Raising a lower bound a few operators at a time: 8 electrons in 6 orbitals of formic anhydride with its O3–C4 bond stretched to 2.85 Å

Formic anhydride (C₂H₂O₃, SMILES O=COC=O, with its heavy atoms numbered from the left), with its O3–C4 bond stretched from 1.36 to 2.85 Å. It lies in the xy plane. Bond lengths in Å: C2–O3 1.36; C4–O5 1.18. We keep 8 electrons in 6 localized RHF/6-31G orbitals, and freeze the other 30. Filled in the mean field: 1 = σ(C2–O3), 2 = π(C4–O5), 3 = σ(O3–C4), 4 = pz(O3). Empty: 5 = σ*(O3–C4–O5), 6 = σ*(C2–O3).

Let a_p and b_p remove an up and a down electron from orbital p, and E_pq = a_p†a_q + b_p†b_q. Then H = Σ h_pq E_pq + ½ Σ (pq|rs) (E_pq E_rs − δ_qr E_ps) is defined by these rounded integrals, with h_pq = h_qp and (pq|rs) = (qp|rs) = (rs|pq). Any others are set to zero. That can drop small repulsion integrals, apart from their mean field, which we add to h. With that and the rounding, this H is only a model of the active space. Energies are in millihartree.
h11 = −4254, h22 = −2386, h33 = −3603, h44 = −3708, h55 = −2255, h66 = −2858, h12 = 11, h13 = −281, h15 = 121, h16 = 570, h23 = −47, h25 = −90, h35 = −553, h36 = 125, h56 = −45
(11|11) = 799, (11|22) = 153, (11|33) = 542, (11|44) = 611, (11|55) = 242, (11|66) = 693, (22|22) = 638, (22|33) = 207, (22|44) = 156, (22|55) = 468, (22|66) = 146, (33|33) = 606, (33|44) = 567, (33|55) = 312, (33|66) = 487, (44|44) = 686, (44|55) = 252, (44|66) = 547, (55|55) = 497, (55|66) = 224, (66|66) = 663
(13|13) = 45, (14|14) = 56, (15|15) = 15, (16|16) = 176, (25|25) = 128, (34|34) = 33, (35|35) = 90, (36|36) = 23, (46|46) = 25
(11|12) = −21, (11|13) = 47, (11|15) = −53, (11|16) = −77, (11|23) = 21, (11|25) = 34, (11|35) = 135, (11|36) = −24, (11|56) = 20, (22|15) = 27, (22|25) = −124, (22|35) = −87, (33|13) = 40, (33|15) = −20, (33|16) = −131, (33|23) = 16, (33|25) = 47, (33|35) = 131, (33|36) = −31, (44|13) = 28, (44|15) = −41, (44|16) = −139, (44|23) = 23, (44|25) = 37, (44|35) = 146, (44|36) = −23, (44|56) = 21, (55|15) = 25, (55|16) = −38, (55|23) = −21, (55|25) = 21, (55|35) = −66, (66|12) = −18, (66|13) = 42, (66|15) = −43, (66|16) = −27, (66|23) = 18, (66|25) = 30, (66|35) = 118, (66|36) = −18
(13|36) = −25, (14|46) = −23, (15|35) = −24, (16|35) = −49, (16|36) = 18, (16|56) = −15, (23|25) = −33, (23|35) = 21

E₀ is the lowest energy of this finite-basis H for N↑ = 4 up and N↓ = 4 down electrons. Write u_p = a_p†a_p and d_p = b_p†b_p for the occupations. ⟨H⟩ is linear in the moments, the expectation values of normal-ordered products, which make up the reduced density matrices (RDMs). As H is real, we can take the state to be real, so that a product and its adjoint have the same moment. We also average every state over exchanging up and down, so that ⟨d1⟩ = ⟨u1⟩ and so on. Minimizing ⟨H⟩ over all values of the moments that meet a chosen set of necessary conditions is a semidefinite program, and gives a lower bound (the variational 2-RDM method, or bootstrap).

The N-representability conditions that we impose are:
- Sum rules: ⟨(N↑ − 4)X⟩ = ⟨(N↓ − 4)X⟩ = 0, where X is 1, a_p†a_q or b_p†b_q.
- Box bounds: a product of occupations has a moment between 0 and 1, and any other moment is within ±0.5.
- ⟨A†A⟩ ≥ 0 for each single operator A that is a product of one or two creators or annihilators.
- The square O†O has ⟨O†O⟩ ≥ 0 for every real combination O of the operators in a chosen basis, so that their moment matrix ⟨A†B⟩ is positive semidefinite. It has a block for each way of changing N↑ and N↓, up to exchanging them: a†a (with b†b and 1), a†b, aa, ba, a†a†, a†b†, a and a†. Complete blocks give the P (pair), Q (hole pair) and G (particle–hole) conditions.

This H is small enough to diagonalize, so we do that first. To make a trial state, we take the main kets of the exact lowest state, and optimize and round their amplitudes. This trial state, which we don't normalize, gives an upper bound. In its kets, pq creates the singlet pair a_p†b_q† + a_q†b_p†, and pp creates a_p†b_p†.
ψ = 500|11 22 33 44⟩ − 60|11 33 44 55⟩ − 54|11 22 44 55⟩ − 37|22 33 44 66⟩ − 27|11 22 35 44⟩ − 15|13 22 44 55⟩ + 14|16 22 35 44⟩ + 10|11 25 33 44⟩ − 7|11 22 33 66⟩ − 6|11 22 44 66⟩ + 6|15 22 33 44⟩ + 5|16 22 44 55⟩ + 4|11 23 44 55⟩ − 4|22 33 44 55⟩ + 4|22 44 55 66⟩ + 4|33 44 55 66⟩ + 3|13 22 44 66⟩ − 2|16 33 44 55⟩
Its energy is U ≈ −16542.500, and its correlation energy, counted from its first ket, is 45. The orbitals hold 1.98, 1.97, 1.97, 2.00, 0.06 and 0.01 electrons, each rounded separately. By the gap we mean U minus the lower bound, and by a gain or loss a rise or fall of the lower bound. We also solve with complete blocks beforehand, and use that bound and E₀ to judge our progress and decide when to stop.

We start with the operators that come nearest to annihilating ψ, those whose ⟨A†A⟩ in ψ is under 0.1 times its average over all states with this number and spin:
Block a†a: all but the constant, u1, u2, u3, u4, a5†a1, a5†a2, a5†a3, a5†a4, a6†a1, a6†a2, a6†a3, a6†a4, a6†a5, d1, d2, d3, d4, b5†b1, b5†b2, b5†b3, b5†b4, b6†b1, b6†b2, b6†b3, b6†b4 and b6†b5
Block a†b: all but a5†b1, a5†b2, a5†b3, a5†b4, a6†b1, a6†b2, a6†b3, a6†b4 and a6†b5
Block aa: all but a2a1, a3a1, a4a1, a3a2, a4a2 and a4a3
Block ba: all but b1a1, b2a1, b3a1, b4a1, b1a2, b2a2, b3a2, b4a2, b1a3, b2a3, b3a3, b4a3, b1a4, b2a4, b3a4 and b4a4
Block a†a†: all but a2†a6†, a3†a6† and a5†a6†
Block a†b†: all but a2†b2†, a2†b6†, a3†b3†, a3†b6†, a5†b5†, a5†b6†, a6†b2†, a6†b3†, a6†b5† and a6†b6†
Block a: a5, a6
Block a†: all but a5† and a6†
The bound is then −17362.

At each step we look for single operators or small groups that would rule out the current minimizer, and shortlist them, mainly by cheap estimates that use ψ. We try each candidate by solving again, and keep the one that raises the bound most per operator. Those that we show or work through are picked afterwards: the winner, and a sample that favours large gains and violations. Choices are made before rounding, and ties or very near ties are broken arbitrarily. Gains, losses and computed bounds follow from the rounded gaps, so a very small gain or loss shows as zero. Moments, matrix entries, weights and other diagnostics are each rounded from unrounded values, so they can disagree in the last digits, or show as zero when small. Numbers are computed in floating point unless they are called proved. Proved bounds are rounded outwards, and the windows between them come from the printed numbers, as do percentages. By the minimizer we mean the optimal moments, taken near their analytic centre if they aren't unique.

In tables, O combines the new operators, and perhaps some already in the basis, so that its square has a negative average at the minimizer.

Steps 1 to 7, showing only what we keep:
step | gap | add | O | ⟨O†O⟩ | in ψ | gain
1 | 819 | a5†a3 | a5†a3 − 0.9 b1†b5 − 0.8 b1†b6 | −1.4 | 0.88 | 304
2 | 515 | a6†b6† | a1†b1† + a1†b3† + 0.9 a6†b6† | −1.3 | 0.67 | 214
3 | 301 | a2†b2† | a2†b2† − 0.9 a2†b5† | −0.42 | 0.010 | 92
4 | 209.2 | a5†b5† | a2†b2† + 0.5 a5†b5† | −0.33 | 0.14 | 126.5
5 | 82.7 | a3†b3† | a3†b3† + 0.4 a6†b6† | −0.26 | 0.16 | 33.3
6 | 49.4 | a6†a1 | b1†b6 − 0.6 b3†b5 + 0.3 a6†a1 − 0.2 a5†a3 | −0.040 | 0.059 | 14.4
7 | 35.0 | b5†b3 | b1†b6 − 0.7 a3†a5 + 0.2 a6†a1 − 0.2 b5†b3 | −0.029 | 0.025 | 9.0

The dual solution is a certificate: it writes ⟨H⟩ as the bound plus nonnegative terms, such as weighted squares. A term's slack is its value in ψ, so the slacks add up to the gap and show where the bound, or ψ, falls short. In a tight certificate, an operator's square can therefore have a large weight only if the operator nearly annihilates ψ. A certificate's split into squares isn't unique, so squares that we quote in different places can come from different splits. If a square averages to −v at the minimizer, forcing it up to zero should raise the bound by about kv²/2, where k is its stiffness. A new operator often gains more than that, since it allows other squares too. One extra solve gives the stiffness of every square: 1/k = gᵀ(∇²Φ)⁻¹g, where g is the gradient of that average with respect to the independent moments, and Φ = −μ Σ log det is the interior-point solver's barrier, summed over the blocks and scalar inequalities, at the central path's point with μ = gap/200.

Step 8. The gap is 26.00. We try 32 candidates, and show 10.
Terms with most slack, taking at most one from each block: the square of b1†b6 − 0.27 a3†a5 − 0.2 b3†b5 + 0.2 a1†a6 + … with weight 599 has 6; the square of a2†b2† + 0.67 a3†b3† + 0.47 a1†b1† + 0.32 a5†b5† + … with weight 288 has 3.5.
The off-diagonal moments that lower the minimizer's energy most, relative to ψ, are ⟨a3†a5⟩ = −0.034 (−0.045 in ψ; coefficient −2212 in ⟨H⟩, counting every term with this moment), ⟨a1†b1†b6a6⟩ = −0.11 (−0.07 in ψ; coefficient 352 in ⟨H⟩), ⟨d3a1†a6⟩ = 0.025 (−0.001 in ψ; coefficient −524 in ⟨H⟩) and ⟨a1†a3⟩ = 0.014 (0.003 in ψ; coefficient −1124 in ⟨H⟩).
add | lowest eigenvector of the enlarged matrix | eigenvalue −v | eigenvector's square in ψ | k | kv²/2 | gain
u2, u3 | 0.6 b1†b6 − 0.4 u3 + 0.4 a1†a6 + 0.4 u2 + … | −0.028 | 0.0092 | 1900 | 0.74 | 6.67
u3, d2 | 0.6 b1†b6 − 0.4 u3 + 0.4 d2 + 0.4 a1†a6 + … | −0.028 | 0.0090 | 1700 | 0.67 | 7.46
a6†a5 | 0.6 b1†b5 − 0.5 b1†b6 + 0.5 a6†a5 − 0.2 b1†b3 + … | −0.019 | 0.010 | 1300 | 0.23 | 1.12
b6†b1 | 0.6 a1†a6 + 0.6 b1†b6 − 0.3 a3†a5 + 0.1 b6†b1 + … | −0.0049 | 0.0084 | 88000 | 1.1 | 2.08
b6†b5 | 0.6 a1†a5 + 0.5 b6†b5 − 0.3 a1†a6 − 0.3 a1†a3 + … | −0.015 | 0.010 | 1200 | 0.14 | 0.67
b2a2 | 0.9 b5a5 − 0.2 b5a3 − 0.2 b3a5 + 0.1 b2a2 + … | −0.019 | 0.011 | 6900 | 1.2 | 2.62
a3†a6† | 0.6 a1†a3† + 0.5 a3†a6† + 0.5 a1†a6† − 0.3 a3†a5† + … | −0.013 | 0.0013 | 8300 | 0.70 | 3.43
a3†b6† | 0.6 a3†b1† − 0.6 a3†b6† − 0.4 a1†b6† + 0.2 a1†b3† + … | −0.015 | 0.0041 | 6000 | 0.68 | 3.95
a6†b3† | 0.6 a1†b3† − 0.6 a6†b3† − 0.4 a6†b1† + 0.2 a3†b1† + … | −0.015 | 0.0041 | 6000 | 0.68 | 3.95
a6†b5† | 0.8 a1†b3† + 0.4 a1†b1† − 0.2 a6†b1† − 0.08 a6†b5† + … | −0.0057 | 0.0042 | 8300 | 0.13 | 1.50
We keep a3†b6†, which puts a pair into σ(O3–C4) and σ*(C2–O3). The new certificate has a3†b6† in the square of a1†b6† − 0.73 a3†b1† + 0.58 a3†b6† − 0.41 a1†b1† + …, with weight 381, and its cross terms with a3†b6† supply −323 of the coefficient −524 of ⟨d3a1†a6⟩ in ⟨H⟩.

Step 9. The gap is 22.05. We try 32 candidates, and show 6.
The minimizer has ⟨u5d5⟩ = 0.016 (0.027 in ψ), ⟨d5a3†a5⟩ = 0.017 (0.006 in ψ; coefficient −264 in ⟨H⟩), ⟨a2†b2†b5a5⟩ = −0.143 (−0.115 in ψ; coefficient 256 in ⟨H⟩), ⟨u2d2⟩ = 0.97, ⟨u3d5⟩ = 0.037 and ⟨a2†b2†b5a3⟩ = −0.01. For O = b5a5 − 0.4 b5a3 + 0.1 b2a2,
⟨O†O⟩ = ⟨u5d5⟩ + 0.16⟨u3d5⟩ + 0.01⟨u2d2⟩ − 0.8⟨d5a3†a5⟩ + 0.2⟨a2†b2†b5a5⟩ − 0.08⟨a2†b2†b5a3⟩ = 0.0160 + 0.0059 + 0.0097 − 0.0136 − 0.0286 + 0.0008 = −0.0098, against 0.013 in ψ.
Adding b2a2 would give the enlarged matrix the lowest eigenvalue −0.016, whose eigenvector's square has stiffness 6000, which suggests a gain of 0.77. It gains 3.05.
Other candidates:
add | eigenvector | −v | in ψ | k | kv²/2 | gain
d1, d2 | 0.4 d1 − 0.4 d2 − 0.3 b1†b6 + 0.3 b3†b5 + … | −0.018 | 0.0064 | 19000 | 3.1 | 10.67
d1, d2, b6†b1 | 0.4 d1 − 0.4 d2 − 0.3 b1†b6 + 0.3 b3†b5 + … | −0.020 | 0.0060 | 16000 | 3.2 | 11.95
a5†b3 | 0.8 a3†b5 − 0.4 a1†b5 + 0.2 a5†b5 − 0.1 a5†b3 + … | −0.010 | 0.0026 | 1900 | 0.10 | 2.12
a6†b3 | 0.9 a1†b5 − 0.2 a1†b3 + 0.2 a3†b3 + 0.06 a6†b3 + … | −0.0035 | 0.0022 | 79000 | 0.48 | 0.85
b2a2, b3a3 | 0.9 b5a5 − 0.2 b5a3 − 0.2 b3a5 + 0.2 b6a6 + … | −0.027 | 0.0051 | 8000 | 2.9 | 4.74
We keep d1 and d2. To see why d2 and d1 go together, note that d2|11 22 33 44⟩ = d1|11 22 33 44⟩. So this ket of ψ is annihilated by d2 − d1. Its square averages to 0.022 in ψ, against 1.0 for d2 alone. The new certificate has d1 in the square of d1 − 0.93 d2 + 0.83 d6 − 0.74 b1†b6 + …, with weight 302.

Step 10. The gap is 11.38. We try 30 candidates, and show 10.
Slack in each block or other part of the certificate, leaving out any that rounds to zero: a†a 6.2, a†b 1.3, aa 0.2, ba 0.8, a†a† 0.4, a†b† 2.5.
Off the diagonal, the energy is lowered most by ⟨a1†a6⟩ = −0.007 (−0.003 in ψ; coefficient 2280 in ⟨H⟩), ⟨a3†a5⟩ = −0.0430 (−0.0454 in ψ; coefficient −2212 in ⟨H⟩), ⟨a3†b3†b5a5⟩ = −0.132 (−0.104 in ψ; coefficient 180 in ⟨H⟩) and ⟨a1†a3⟩ = 0.008 (0.003 in ψ; coefficient −1124 in ⟨H⟩).
The minimizer has ⟨a3†b3†b5a5⟩ = −0.132 (−0.104 in ψ; coefficient 180 in ⟨H⟩), ⟨u5d5⟩ = 0.0222 (0.027 in ψ), ⟨a1†b3†b5a5⟩ = 0.047 (0.029 in ψ; coefficient −96 in ⟨H⟩), ⟨u1d3⟩ = 0.96, ⟨u2d2⟩ = 0.98, ⟨u3d3⟩ = 0.96, ⟨d3a1†a3⟩ = 0.00, ⟨a1†b3†b2a2⟩ = −0.01, ⟨a2†b2†b3a3⟩ = 0.02 and ⟨a2†b2†b5a5⟩ = −0.115. For O = b5a5 + 0.1 b2a2 + 0.1 b3a3 − 0.05 b1a3,
⟨O†O⟩ = ⟨u5d5⟩ + 0.01⟨u2d2⟩ + 0.01⟨u3d3⟩ + 0.0025⟨u1d3⟩ + 0.2⟨a2†b2†b5a5⟩ + 0.2⟨a3†b3†b5a5⟩ − 0.1⟨a1†b3†b5a5⟩ + 0.02⟨a2†b2†b3a3⟩ − 0.01⟨a1†b3†b2a2⟩ − 0.01⟨d3a1†a3⟩ = 0.0440 (diagonal) − 0.0536 (cross terms) = −0.0096, against 0.0028 in ψ.
Adding b2a2, b1a3 and b3a3 would give eigenvalue −0.017 and stiffness 48, so we expect 0.01. They gain 2.23, and separately they gain 0.07, 0.00 and 0.14.
Other candidates:
add | eigenvector | −v | in ψ | k | kv²/2 | gain
d3 | 0.5 d1 − 0.4 d3 − 0.4 b5†b6 − 0.4 d5 + … | −0.0041 | 0.0033 | 55000 | 0.46 | 1.48
b6†b1 | 0.6 a1†a6 + 0.4 b1†b6 − 0.3 d1 + 0.08 b6†b1 + … | −0.0025 | 0.0017 | 310000 | 1.0 | 1.28
b6†b5 | 0.6 a1†a6 + 0.4 b1†b3 − 0.3 b6†b5 − 0.3 d6 + … | −0.0036 | 0.0053 | 23000 | 0.15 | 0.65
a5†b3 | 0.8 a3†b5 − 0.3 a1†b5 + 0.3 a3†b6 − 0.1 a5†b3 + … | −0.0075 | 0.0031 | 680 | 0.02 | 1.14
b1a1 | 0.9 b6a6 − 0.3 b5a1 − 0.3 b1a5 + 0.08 b1a1 + … | −0.0060 | 0.0041 | 12000 | 0.22 | 0.39
b1a1, b3a3 | 0.7 b6a6 + 0.5 b5a5 − 0.2 b5a1 − 0.2 b1a5 + … | −0.010 | 0.0085 | 3100 | 0.16 | 0.62
b3a1, b2a2, b3a3 | 0.9 b5a5 + 0.3 b5a6 + 0.2 b6a5 + 0.2 b6a6 + … | −0.017 | 0.0049 | 48 | 0.01 | 2.23
b2a2, b3a3 | 0.9 b5a5 + 0.2 b6a5 + 0.2 b5a6 + 0.2 b6a6 + … | −0.015 | 0.0055 | 58 | 0.01 | 1.64
a3†a6† | 0.9 a1†a6† + 0.3 a3†a6† + 0.2 a2†a5† − 0.2 a1†a5† + … | −0.0019 | 0.00012 | 120000 | 0.22 | 0.76
We keep d3, which counts the down electrons in σ(O3–C4).

Step 11. The gap is 9.90. We try 30 candidates, and show 10.
Terms with most slack: the square of b1†b6 − 0.95 d1 − 0.74 d6 + 0.68 d2 + … with weight 396 has 2.6; the square of a3†b3† + 0.81 a1†b1† + 0.6 a4†b4† − 0.33 a3†b1† + … with weight 199 has 1.0.
The minimizer has ⟨u5d5⟩ = 0.020 (0.027 in ψ), ⟨a3†b3†b5a5⟩ = −0.121 (−0.104 in ψ; coefficient 180 in ⟨H⟩), ⟨u2d2⟩ = 0.98, ⟨u3d3⟩ = 0.96, ⟨a2†b2†b3a3⟩ = 0.02 and ⟨a2†b2†b5a5⟩ = −0.119. For O = b5a5 + 0.1 b2a2 + 0.1 b3a3,
⟨O†O⟩ = ⟨u5d5⟩ + 0.01⟨u2d2⟩ + 0.01⟨u3d3⟩ + 0.2⟨a2†b2†b5a5⟩ + 0.2⟨a3†b3†b5a5⟩ + 0.02⟨a2†b2†b3a3⟩ = 0.0200 + 0.0098 + 0.0096 − 0.0238 − 0.0242 + 0.0004 = −0.0082, against 0.0032 in ψ.
Adding b2a2 and b3a3 would give eigenvalue −0.014 and stiffness 63, so we expect 0.01. They gain 1.65, and separately they gain 0.11 and 0.13.
Other candidates:
add | eigenvector | −v | in ψ | k | kv²/2 | gain
u1 | 0.5 u1 + 0.4 u6 − 0.4 d2 + 0.3 a1†a3 + … | −0.0012 | 0.0024 | 120000 | 0.09 | 0.42
a5†a1 | 0.5 b3†b5 − 0.5 b1†b5 − 0.3 a3†a5 − 0.06 a5†a1 + … | −0.0022 | 0.0032 | 32000 | 0.08 | 0.44
b6†b1 | 0.7 a1†a6 + 0.3 d2 + 0.3 b1†b6 + 0.08 b6†b1 + … | −0.0036 | 0.0022 | 160000 | 1.0 | 1.62
b6†b1, b6†b5 | 0.8 a1†a6 − 0.3 b6†b5 + 0.3 d2 + 0.2 b1†b3 + … | −0.0069 | 0.0039 | 22000 | 0.52 | 2.29
a5†b3 | 0.8 a3†b5 − 0.3 a1†b5 + 0.3 a3†b6 − 0.1 a5†b3 + … | −0.0076 | 0.0024 | 460 | 0.01 | 1.50
b1a1 | 0.9 b6a6 − 0.3 b5a1 − 0.3 b1a5 + 0.08 b1a1 + … | −0.0045 | 0.0046 | 7100 | 0.07 | 0.21
b1a1, b3a3 | 0.7 b6a6 + 0.5 b5a5 − 0.2 b6a3 − 0.2 b3a6 + … | −0.010 | 0.0085 | 2500 | 0.13 | 0.40
a2†a6† | 0.9 a2†a5† − 0.4 a2†a6† − 0.2 a3†a5† + 0.1 a1†a5† + … | −0.0022 | 0.0020 | 44000 | 0.11 | 0.26
a2†b6† | 0.6 a2†b5† − 0.5 a2†b1† − 0.3 a2†b6† − 0.3 a3†b1† + … | −0.0017 | 0.0018 | 52000 | 0.08 | 0.17
We keep b6†b1, which moves an electron from σ(C2–O3) to σ*(C2–O3). Note that a1†a6|22 33 44 66⟩ = b6†b1|11 22 33 44⟩. These kets have amplitudes −37 and 500 in ψ, so they cancel in a1†a6 + 0.074 b6†b1. Its square averages to 0.0017 in ψ, against 0.0070 for a1†a6 alone. The new certificate has b6†b1 in the square of a1†a6 + 0.43 b1†b6 + 0.17 a3†a6 + 0.09 b6†b1 + …, with weight 898, and its cross terms with b6†b1 supply 162 of the coefficient 352 of ⟨a1†b1†b6a6⟩ in ⟨H⟩.

Step 12. The gap is 8.28. We try 29 candidates, and show 8.
Slack by part: a†a 4.0, a†b 1.2, ba 0.9, a†a† 0.2, a†b† 2.0.
The minimizer has ⟨u5d5⟩ = 0.0191 (0.027 in ψ), ⟨a3†b3†b5a5⟩ = −0.120 (−0.104 in ψ; coefficient 180 in ⟨H⟩), ⟨u1d3⟩ = 0.97, ⟨u2d2⟩ = 0.98, ⟨u3d3⟩ = 0.96, ⟨d3a1†a3⟩ = 0.00, ⟨a1†b3†b2a2⟩ = −0.01, ⟨a1†b3†b5a5⟩ = 0.047, ⟨a2†b2†b3a3⟩ = 0.01 and ⟨a2†b2†b5a5⟩ = −0.117. For O = b5a5 + 0.1 b2a2 + 0.1 b3a3 − 0.05 b3a1,
⟨O†O⟩ = ⟨u5d5⟩ + 0.01⟨u2d2⟩ + 0.01⟨u3d3⟩ + 0.0025⟨u1d3⟩ + 0.2⟨a2†b2†b5a5⟩ + 0.2⟨a3†b3†b5a5⟩ − 0.1⟨a1†b3†b5a5⟩ + 0.02⟨a2†b2†b3a3⟩ − 0.01⟨a1†b3†b2a2⟩ − 0.01⟨d3a1†a3⟩ = 0.0409 (diagonal) − 0.0518 (cross terms) = −0.0109, against 0.0028 in ψ.
Adding b3a1, b2a2 and b3a3 would give eigenvalue −0.017 and stiffness 43, so we expect 0.01. They gain 2.16, and separately they gain 0.00, 0.07 and 0.13.
Other candidates:
add | eigenvector | −v | in ψ | k | kv²/2 | gain
a5†a1 | 0.6 b3†b5 − 0.3 b1†b5 − 0.3 a5†a6 − 0.06 a5†a1 + … | −0.0024 | 0.0035 | 2900 | 0.01 | 0.45
b6†b3 | 0.6 a3†a6 + 0.4 a3†a5 + 0.4 b1†b5 + 0.05 b6†b3 + … | −0.0024 | 0.0033 | 4000 | 0.01 | 0.55
b6†b5 | 0.8 a1†a6 − 0.3 b6†b5 + 0.3 b1†b3 − 0.2 d1 + … | −0.0043 | 0.0038 | 22000 | 0.20 | 0.67
a5†b3 | 0.9 a3†b5 + 0.2 a5†b6 − 0.2 a1†b5 − 0.1 a5†b3 + … | −0.0070 | 0.0025 | 450 | 0.01 | 1.41
b1a1 | 0.9 b6a6 − 0.2 b5a1 − 0.2 b1a5 + 0.07 b1a1 + … | −0.0041 | 0.0038 | 10000 | 0.08 | 0.23
b2a2, b3a3 | 0.9 b5a5 + 0.3 b6a6 + 0.2 b6a5 + 0.2 b5a6 + … | −0.015 | 0.0050 | 55 | 0.01 | 1.59
a2†a6† | 0.9 a2†a5† − 0.3 a2†a6† − 0.2 a3†a5† + 0.09 a2†a3† + … | −0.0020 | 0.0017 | 69000 | 0.14 | 0.35
We keep a5†b3, which moves an electron from σ(O3–C4) to σ*(O3–C4–O5) and flips its spin. Note that a3†b5|11 22 44 55⟩ = −a5†b3|11 22 33 44⟩. These kets have amplitudes −54 and 500 in ψ, so they cancel in a3†b5 − 0.11 a5†b3. Its square averages to 0.0011 in ψ, against 0.012 for a3†b5 alone.

Step 13. The gap is 6.87. We try 30 candidates, and show 10.
Terms with most slack: the square of d1 + 0.76 d6 − 0.6 d2 − 0.52 d5 + … with weight 350 has 1.5; the square of a4†b4† + 0.93 a3†b3† + 0.9 a1†b1† − 0.29 a1†b6† + … with weight 160 has 1.0.
The minimizer has ⟨u1d5⟩ = 0.035 (0.030 in ψ) and ⟨a3†b3†b6a6⟩ = −0.05 (−0.01 in ψ; coefficient 46 in ⟨H⟩). For A = a1†b5, B = a3†b6, C = a6†b3 and D = a5†b3,
⟨A†A⟩ = ⟨u5⟩ − ⟨u1d5⟩ = 0.00457
⟨A†B⟩ = −⟨a1†b6†b5a3⟩ = −0.00072, ⟨B†B⟩ = ⟨u6⟩ − ⟨u3d6⟩ = 0.0064
⟨A†C⟩ = −⟨a1†b3†b5a6⟩ = −0.0383, ⟨B†C⟩ = −⟨a3†b3†b6a6⟩ = 0.0524, ⟨C†C⟩ = ⟨u3⟩ − ⟨u3d6⟩ = 0.97
⟨A†D⟩ = −⟨a1†b3†b5a5⟩ = −0.0488, ⟨B†D⟩ = −⟨a3†b3†b6a5⟩ = 0.0151, ⟨C†D⟩ = −⟨d3a5†a6⟩ = 0.006, ⟨D†D⟩ = ⟨u3⟩ − ⟨u3d5⟩ = 0.95
So O = A − 0.5B + 0.07C + 0.06D has ⟨O†O⟩ = −0.00068, against 0.0030 in ψ.
Adding a6†b3 would give eigenvalue −0.0034 and stiffness 31000, so we expect 0.18. It gains 0.45.
Other candidates:
add | eigenvector | −v | in ψ | k | kv²/2 | gain
u4 | 0.5 d2 − 0.4 d1 − 0.3 b3†b5 − 0.3 u4 + … | −0.00033 | 0.0011 | 250000 | 0.01 | 0.18
a5†a1, a6†a3, b5†b1 | 0.6 b3†b6 + 0.4 b3†b5 + 0.4 a1†a5 − 0.3 a3†a5 + … | −0.0060 | 0.0036 | 1200 | 0.02 | 1.33
a5†a2 | 0.7 b2†b5 + 0.6 b2†b6 + 0.2 b2†b3 + 0.1 a5†a2 + … | −0.0046 | 0.00062 | 22 | <0.01 | 0.07
b6†b3 | 0.7 a3†a6 + 0.4 b1†b5 + 0.3 a3†a5 + 0.07 b6†b3 + … | −0.0038 | 0.0041 | 39000 | 0.28 | 0.73
b6†b5 | 0.7 a1†a6 − 0.3 b6†b5 + 0.3 b1†b3 − 0.3 d1 + … | −0.0039 | 0.0033 | 30000 | 0.23 | 0.73
a5†b1 | 0.7 a3†b5 + 0.4 a3†b6 + 0.4 a5†b6 + 0.07 a5†b1 + … | −0.0041 | 0.0025 | 68000 | 0.57 | 0.86
b1a1 | 0.9 b6a6 − 0.2 b5a1 − 0.2 b1a5 + 0.07 b1a1 + … | −0.0043 | 0.0031 | 19000 | 0.18 | 0.28
b3a3 | 0.8 b6a6 + 0.3 b5a5 − 0.2 b6a3 + 0.1 b3a3 + … | −0.0061 | 0.012 | 2600 | 0.05 | 0.14
a3†a6† | 0.8 a1†a6† − 0.5 a3†a5† + 0.3 a3†a6† − 0.2 a2†a3† + … | −0.0014 | 0.00015 | 110000 | 0.11 | 0.26
We keep a5†b1, which moves an electron from σ(C2–O3) to σ*(O3–C4–O5) and flips its spin.

Step 14. The gap is 6.01. We try 30 candidates, and show 7.
Slack by part: a†a 2.7, a†b 1.3, ba 0.3, a†a† 0.1, a†b† 1.6.
(a) The minimizer has ⟨a1†b5†b6a6⟩ = 0.008 (−0.001 in ψ; coefficient −60 in ⟨H⟩) and ⟨u1u6⟩ = 0.0027 (0.0004 in ψ). For A = a1†a6, B = b6†b5, C = b6†b1 and D = b5†b3,
⟨A†A⟩ = ⟨u6⟩ − ⟨u1u6⟩ = 0.00845
⟨A†B⟩ = ⟨a1†b5†b6a6⟩ = 0.0083, ⟨B†B⟩ = ⟨u5⟩ − ⟨u5u6⟩ = 0.035
⟨A†C⟩ = ⟨a1†b1†b6a6⟩ = −0.0767, ⟨B†C⟩ = ⟨a1†a5⟩ − ⟨u6a1†a5⟩ = −0.001, ⟨C†C⟩ = ⟨u1⟩ − ⟨u1u6⟩ = 0.988
⟨A†D⟩ = ⟨a1†b3†b5a6⟩ = 0.0359, ⟨B†D⟩ = 0, ⟨C†D⟩ = −⟨a1†a5†a6a3⟩ = −0.006, ⟨D†D⟩ = ⟨u3⟩ − ⟨u3u5⟩ = 0.96
So O = A − 0.2B + 0.08C − 0.04D has ⟨O†O⟩ = −0.00068, against 0.0023 in ψ.
Adding b6†b5 would give eigenvalue −0.0037 and stiffness 25000, so we expect 0.17. It gains 0.73.
(b) The minimizer has ⟨a3†b3†b6a6⟩ = −0.057 (−0.01 in ψ; coefficient 46 in ⟨H⟩), ⟨u1d1⟩ = 0.99, ⟨u3d3⟩ = 0.97, ⟨u6d6⟩ = 0.0062, ⟨a1†b1†b3a3⟩ = 0.01 and ⟨a1†b1†b6a6⟩ = −0.077. For O = b6a6 + 0.1 b1a1 + 0.06 b3a3,
⟨O†O⟩ = ⟨u6d6⟩ + 0.01⟨u1d1⟩ + 0.0036⟨u3d3⟩ + 0.2⟨a1†b1†b6a6⟩ + 0.12⟨a3†b3†b6a6⟩ + 0.012⟨a1†b1†b3a3⟩ = 0.0062 + 0.0099 + 0.0035 − 0.0154 − 0.0068 + 0.0001 = −0.0025, against 0.0033 in ψ.
Adding b1a1 and b3a3 would give eigenvalue −0.010 and stiffness 2400, so we expect 0.12. They gain 0.71, and separately they gain 0.22 and 0.10.
Gains from other candidates: b5†b1 → 0.43; b6†b3 → 0.69; a6†b3 → 0.34; b3a3 → 0.10; a2†a6† → 0.24.
We keep b6†b5, which moves an electron from σ*(O3–C4–O5) to σ*(C2–O3). Since b6†b5 takes an electron from the nearly empty σ*(O3–C4–O5), it nearly annihilates ψ, and its square averages to only 0.031 there.

Step 15. The gap is 5.28. We try 29 candidates, and show 9.
add | eigenvector | −v | in ψ | k | kv²/2 | gain
a6†a4 | b4†b6 + 0.1 b4†b3 − 0.1 b4†b5 + 0.04 a6†a4 + … | −0.0015 | 0.0011 | 2200 | <0.01 | 0.13
b6†b3 | 0.7 a3†a6 + 0.4 b1†b5 + 0.3 a3†a5 + 0.07 b6†b3 + … | −0.0034 | 0.0031 | 35000 | 0.20 | 0.40
a5†b2 | 0.7 a2†b5 + 0.5 a2†b6 + 0.2 a5†b6 − 0.1 a5†b2 + … | −0.0043 | 0.00086 | 18 | <0.01 | 0.11
a6†b3 | 0.6 a3†b6 − 0.6 a1†b5 + 0.3 a3†b5 − 0.07 a6†b3 + … | −0.0033 | 0.0028 | 34000 | 0.19 | 0.26
b1a1, b2a2, b3a3 | 0.7 b6a6 + 0.6 b5a5 + 0.1 b3a3 + 0.09 b6a5 + … | −0.010 | 0.0028 | 240 | 0.01 | 0.66
b1a1, b3a3 | 0.9 b6a6 + 0.3 b5a5 + 0.1 b3a3 − 0.08 b6a3 + … | −0.0068 | 0.0045 | 3700 | 0.09 | 0.47
b1a1, b3a3, b4a4 | 0.9 b6a6 + 0.3 b5a5 + 0.09 b3a3 + 0.08 b1a1 + … | −0.0082 | 0.0045 | 3200 | 0.11 | 0.97
a2†a6† | 0.9 a2†a5† − 0.2 a3†a5† − 0.2 a2†a6† + 0.1 a1†a3† + … | −0.00052 | 0.00059 | 130000 | 0.02 | 0.06
a3†a6† | 0.8 a1†a6† − 0.3 a2†a3† + 0.3 a3†a6† − 0.3 a3†a5† + … | −0.0010 | 0.00008 | 130000 | 0.07 | 0.17
We keep b6†b3, which moves an electron from σ(O3–C4) to σ*(C2–O3).

Step 16. The gap is 4.88. We try 29 candidates, and show 7.
Terms with most slack: the square of d1 + 0.81 d6 − 0.57 d2 − 0.46 d5 + … with weight 423 has 1.5; the square of a4†b4† + 0.63 a3†b3† + 0.48 a1†b1† − 0.14 a6†b1† + … with weight 230 has 0.8; the square of a5†b6 + 0.88 a3†b5 − 0.85 a1†b1 − 0.57 a3†b1 + … with weight 84 has 0.6.
add | eigenvector | −v | in ψ | k | kv²/2 | gain
u1 | 0.6 u1 − 0.5 d1 + 0.3 u6 + 0.3 a3†a6 + … | −0.00050 | 0.00067 | 260000 | 0.03 | 0.22
a5†a2 | 0.7 b2†b5 + 0.6 b2†b6 + 0.2 b2†b3 + 0.1 a5†a2 + … | −0.0040 | 0.00072 | 16 | <0.01 | 0.05
b5†b1 | 0.5 a3†a5 + 0.4 d1 − 0.3 d5 − 0.05 b5†b1 + … | −0.0015 | 0.0017 | 1100 | <0.01 | 0.45
a5†b2 | 0.7 a2†b5 + 0.5 a2†b6 + 0.2 a2†b3 − 0.1 a5†b2 + … | −0.0041 | 0.00062 | 17 | <0.01 | 0.11
b1a1 | b6a6 + 0.1 b6a1 + 0.1 b1a6 + 0.07 b1a1 + … | −0.00087 | 0.00054 | 31000 | 0.01 | 0.03
b1a1, b3a3, b4a4 | b6a6 + 0.2 b5a5 + 0.08 b1a1 + 0.07 b3a3 + … | −0.0056 | 0.0029 | 8700 | 0.14 | 0.77
a3†a6† | 0.9 a1†a6† + 0.3 a3†a6† − 0.2 a2†a3† − 0.2 a1†a5† + … | −0.00094 | 0.000058 | 250000 | 0.11 | 0.25
We keep b5†b1, which moves an electron from σ(C2–O3) to σ*(O3–C4–O5).

Step 17. The gap is 4.43. We try 29 candidates, and show 7.
Slack by part: a†a 2.49, a†b 0.69, a†a† 0.20, a†b† 1.05.
add | eigenvector | −v | in ψ | k | kv²/2 | gain
u1 | 0.6 u1 − 0.5 d1 + 0.3 u6 − 0.2 d6 + … | −0.00062 | 0.00059 | 270000 | 0.05 | 0.21
a5†a2 | 0.7 b2†b5 + 0.6 b2†b6 + 0.2 b2†b3 + 0.1 a5†a2 + … | −0.0039 | 0.00064 | 13 | <0.01 | 0.04
a5†b2 | 0.7 a2†b5 + 0.5 a2†b6 + 0.2 a1†b6 − 0.1 a5†b2 + … | −0.0044 | 0.00071 | 16 | <0.01 | 0.07
a6†b3 | 0.6 a3†b5 + 0.6 a3†b6 − 0.4 a1†b5 − 0.05 a6†b3 + … | −0.0014 | 0.0017 | 76000 | 0.07 | 0.10
b1a1 | b6a6 − 0.2 b5a5 + 0.08 b6a1 + 0.07 b1a1 + … | −0.0011 | 0.0010 | 10000 | 0.01 | 0.01
a3†a6† | 0.9 a1†a6† + 0.3 a3†a6† − 0.1 a1†a5† − 0.09 a2†a5† + … | −0.00087 | 0.000029 | 430000 | 0.16 | 0.25
a2†b6† | 0.8 a2†b5† − 0.3 a2†b6† + 0.3 a3†b3† − 0.2 a2†b2† + … | −0.0016 | 0.0016 | 48000 | 0.06 | 0.14
We keep a3†a6†, which puts a pair into σ(O3–C4) and σ*(C2–O3). The operator a3†a6† + 2.9 a1†a6† puts an electron into the combination of orbitals φ3 + 2.9φ1 (where φ_p is orbital p), which already holds 0.99 up electrons. So its square averages to only 0.0017 in ψ, against 0.016 for a3†a6† alone. The new certificate has a3†a6† in the square of a1†a6† + 0.25 a3†a6† − 0.07 a3†a5† − 0.06 a1†a3† + …, with weight 435, and its cross terms with a3†a6† supply −216 of the coefficient −1124 of ⟨a1†a3⟩ in ⟨H⟩.

Step 18. The gap is 4.18. We try 29 candidates, and show 10.
add | eigenvector | −v | in ψ | k | kv²/2 | gain
a2†a6† | 0.9 a2†a5† − 0.3 a2†a6† − 0.2 a3†a5† + 0.1 a1†a3† + … | −0.0012 | 0.0012 | 100000 | 0.07 | 0.21
u1 | 0.5 u1 + 0.5 u6 − 0.4 d2 − 0.3 d5 + … | −0.00059 | 0.0010 | 560000 | 0.10 | 0.21
a5†a1 | 0.7 a3†a6 + 0.5 b1†b5 − 0.2 d6 + 0.04 a5†a1 + … | −0.00069 | 0.0016 | 140000 | 0.03 | 0.16
a5†a2 | 0.7 b2†b5 + 0.6 b2†b6 + 0.2 b2†b3 + 0.1 a5†a2 + … | −0.0041 | 0.00055 | 12 | <0.01 | 0.04
a5†b2 | 0.7 a2†b5 + 0.6 a2†b6 + 0.2 a1†b6 − 0.1 a5†b2 + … | −0.0045 | 0.00050 | 13 | <0.01 | 0.06
a6†b3 | 0.6 a3†b6 + 0.5 a3†b5 − 0.5 a1†b5 − 0.05 a6†b3 + … | −0.0016 | 0.0015 | 81000 | 0.10 | 0.12
b3a1, b2a2, b3a3 | 0.9 b5a5 + 0.3 b5a6 + 0.2 b6a5 + 0.1 b2a2 + … | −0.0056 | 0.0023 | 13 | <0.01 | 0.38
a5†a6† | 0.6 a1†a2† + 0.5 a1†a3† − 0.5 a2†a5† + 0.03 a5†a6† + … | −0.00041 | 0.00035 | 82000 | 0.01 | 0.01
a2†b6† | 0.8 a2†b5† − 0.3 a2†b6† − 0.2 a2†b2† + 0.2 a3†b3† + … | −0.0017 | 0.0016 | 59000 | 0.09 | 0.18
a6†b2† | 0.8 a5†b2† − 0.3 a6†b2† − 0.2 a2†b2† + 0.2 a3†b3† + … | −0.0017 | 0.0016 | 57000 | 0.08 | 0.17
We keep a2†a6†, which puts a pair into π(C4–O5) and σ*(C2–O3).

Step 19. The gap is 3.97. We try 29 candidates, and show 7.
(a) The minimizer has ⟨u2d5⟩ = 0.0213 (0.0181 in ψ) and ⟨a1†b2†b6a5⟩ = −0.013 (0.000 in ψ; coefficient 0 in ⟨H⟩). For A = a2†b5, B = a1†b6 and C = a5†b2,
⟨A†A⟩ = ⟨u5⟩ − ⟨u2d5⟩ = 0.0146
⟨A†B⟩ = −⟨a1†b5†b6a2⟩ = −0.0014, ⟨B†B⟩ = ⟨u6⟩ − ⟨u1d6⟩ = 0.0063
⟨A†C⟩ = −⟨a2†b2†b5a5⟩ = 0.1178, ⟨B†C⟩ = −⟨a1†b2†b6a5⟩ = 0.013, ⟨C†C⟩ = ⟨u2⟩ − ⟨u2d5⟩ = 0.963
So O = A + 0.4B − 0.13C has ⟨O†O⟩ = −0.0012, against 0.0011 in ψ.
Adding a5†b2 would give eigenvalue −0.0034 and stiffness 29, so we expect less than 0.01. It gains 0.08.
(b) The minimizer has ⟨a3†b3†b6a6⟩ = −0.042 (−0.012 in ψ; coefficient 46 in ⟨H⟩), ⟨a4†b4†b6a6⟩ = −0.044 (−0.013 in ψ; coefficient 50 in ⟨H⟩), ⟨u1d1⟩ = 0.99, ⟨u3d3⟩ = 0.97, ⟨u4d4⟩ = 1.00, ⟨u6d6⟩ = 0.0060, ⟨a1†b1†b3a3⟩ = 0.01, ⟨a1†b1†b4a4⟩ = 0.00, ⟨a1†b1†b6a6⟩ = −0.076 and ⟨a3†b3†b4a4⟩ = 0.00. For O = b6a6 + 0.1 b1a1 + 0.04 b3a3 + 0.04 b4a4,
⟨O†O⟩ = ⟨u6d6⟩ + 0.01⟨u1d1⟩ + 0.0016⟨u3d3⟩ + 0.0016⟨u4d4⟩ + 0.2⟨a1†b1†b6a6⟩ + 0.08⟨a3†b3†b6a6⟩ + 0.08⟨a4†b4†b6a6⟩ + 0.008⟨a1†b1†b3a3⟩ + 0.008⟨a1†b1†b4a4⟩ + 0.0032⟨a3†b3†b4a4⟩ = 0.0191 (diagonal) − 0.0220 (cross terms) = −0.0029, against 0.0023 in ψ.
Adding b1a1, b3a3 and b4a4 would give eigenvalue −0.0042 and stiffness 9400, so we expect 0.08. They gain 0.65, and separately they gain 0.01, 0.00 and 0.00.
Gains from other candidates: u1 → 0.21; u4 → 0.17; a5†a1 → 0.16; a5†b6† and a6†b5† → 0.11; a6†b5† → 0.11.
We keep b1a1, b3a3 and b4a4. The new certificate has b4a4 in the square of b6a6 − 0.1 b6a3 − 0.1 b3a6 + 0.03 b4a4 + …, with weight 296, and its cross terms with b4a4 supply 18 of the coefficient 50 of ⟨a4†b4†b6a6⟩ in ⟨H⟩.

Steps 20 to 24, showing only what we keep:
step | gap | add | O | ⟨O†O⟩ | in ψ | gain
20 | 3.32 | b3a1, b2a2, b1a3 | b5a5 + 0.1 b2a2 + 0.1 b3a3 − 0.04 b3a1 − 0.04 b1a3 | −0.0037 | 0.0018 | 0.63
21 | 2.686 | a6†b5† | a2†b2† + 0.5 a1†b3† − 0.2 a3†b5† + 0.12 a5†b5† − 0.03 a6†b5† | −0.00065 | 0.00035 | 0.125
22 | 2.561 | a5†a1 | (no short one found with round coefficients and a sizeable violation) | – | – | 0.103
23 | 2.458 | u4 | (no short one found with round coefficients and a sizeable violation) | – | – | 0.091
24 | 2.367 | 1 | (no short one found with round coefficients and a sizeable violation) | – | – | 0.085

With 29 operators added, the bound is −16544.782 and the gap is 2.282. We stop here, because little is left to gain in this way.

To judge what completing one block would gain, we can add up kv²/2 over the negative eigenvectors that it would have at the last minimizer:
block | lowest eigenvalue | Σ kv²/2 | gain
a†a | −0.0023 | 0.036 | 0.127
a†b | −0.0036 | 0.049 | 0.224
aa | 0.0007 | 0 | 0.000
ba | −0.00050 | 0.018 | 0.072
a†a† | −0.000032 | 0.001 | 0.005
a†b† | −0.00024 | 0.006 | 0.056
Completing every block, which gives all of P, Q and G, would leave a gap of 1.827. Adding the T1 and T2 conditions as well, ⟨O†O + OO†⟩ ≥ 0 for every cubic O, would leave 0.207.

To see which of the first 18 choices still matter, we take each out of the final basis in turn:
operators | gain when added | loss if removed now
a5†a3 | 304 | 1.29
a6†b6† | 214 | 3.76
a2†b2† | 92 | 32.6
a5†b5† | 126.5 | 18.84
a3†b3† | 33.3 | 2.76
a6†a1 | 14.4 | 1.68
b5†b3 | 9.0 | 1.29
a3†b6† | 3.95 | 0.290
d1, d2 | 10.67 | 2.75
d3 | 1.48 | 0.052
b6†b1 | 1.62 | 2.33
a5†b3 | 1.41 | 0.334
a5†b1 | 0.86 | 0.109
b6†b5 | 0.73 | 0.073
b6†b3 | 0.40 | 0.178
b5†b1 | 0.45 | 0.150
a3†a6† | 0.25 | 0.163
a2†a6† | 0.21 | 0.051

Call an orbital full if it holds over 1.5 electrons in ψ, empty if under 0.5, and otherwise half-full. This is what the bound loses when a whole class of operators is taken out of the basis, leaving aside the constant and any linear operators:
takes electrons from | puts them into | operators | loss
full | full | 44 | 13.28
empty | full | 24 | 120.4
full | empty | 9 | 113.5
empty | empty | 10 | 5.99
empty, full | – | 24 | 0.196
empty, empty | – | 5 | 1.05
full, full | – | 6 | 1.05
– | full, full | 22 | 78.2
– | empty, full | 21 | 17.65
– | empty, empty | 3 | 25.27

The sum-of-squares certificate for the conditions that we chose, rounded to rational numbers and verified in exact arithmetic, proves E₀ ≥ −16544.782. These are some of its main squares:
weight | operator | slack
961 | a1†a6 + 0.5 b1†b6 + 0.24 a3†a6 − 0.44 + … | 0.17
819 | a2†b2† − 0.2 a5†b2† − 0.17 a2†b5† + 0.12 a5†b5† + … | 0.03
531 | d1 + 0.99 d6 + 0.55 u4 − 1.57 + … | 0.32
245 | b1†b6 + 0.51 d2 − 0.37 a3†a6 − 0.84 + … | 0.23
225 | b5a5 + 0.12 b2a2 + 0.1 b3a3 − 0.07 b5a2 + … | 0.34
108 | d2 + 0.86 d3 + 0.68 d5 − 2.19 + … | 0.13
Since a1†a6 takes an electron from the nearly empty σ*(C2–O3), it nearly annihilates ψ, and its square averages to only 0.0070 there.

With the trial state, we have proved −16544.782 ≤ E₀ ≤ −16542.499, a window of 2.283, or 5.1% of ψ's correlation energy. Our earlier diagonalization gave E₀ ≈ −16542.682, so the lower bound is off by 2.100 and the upper by 0.183.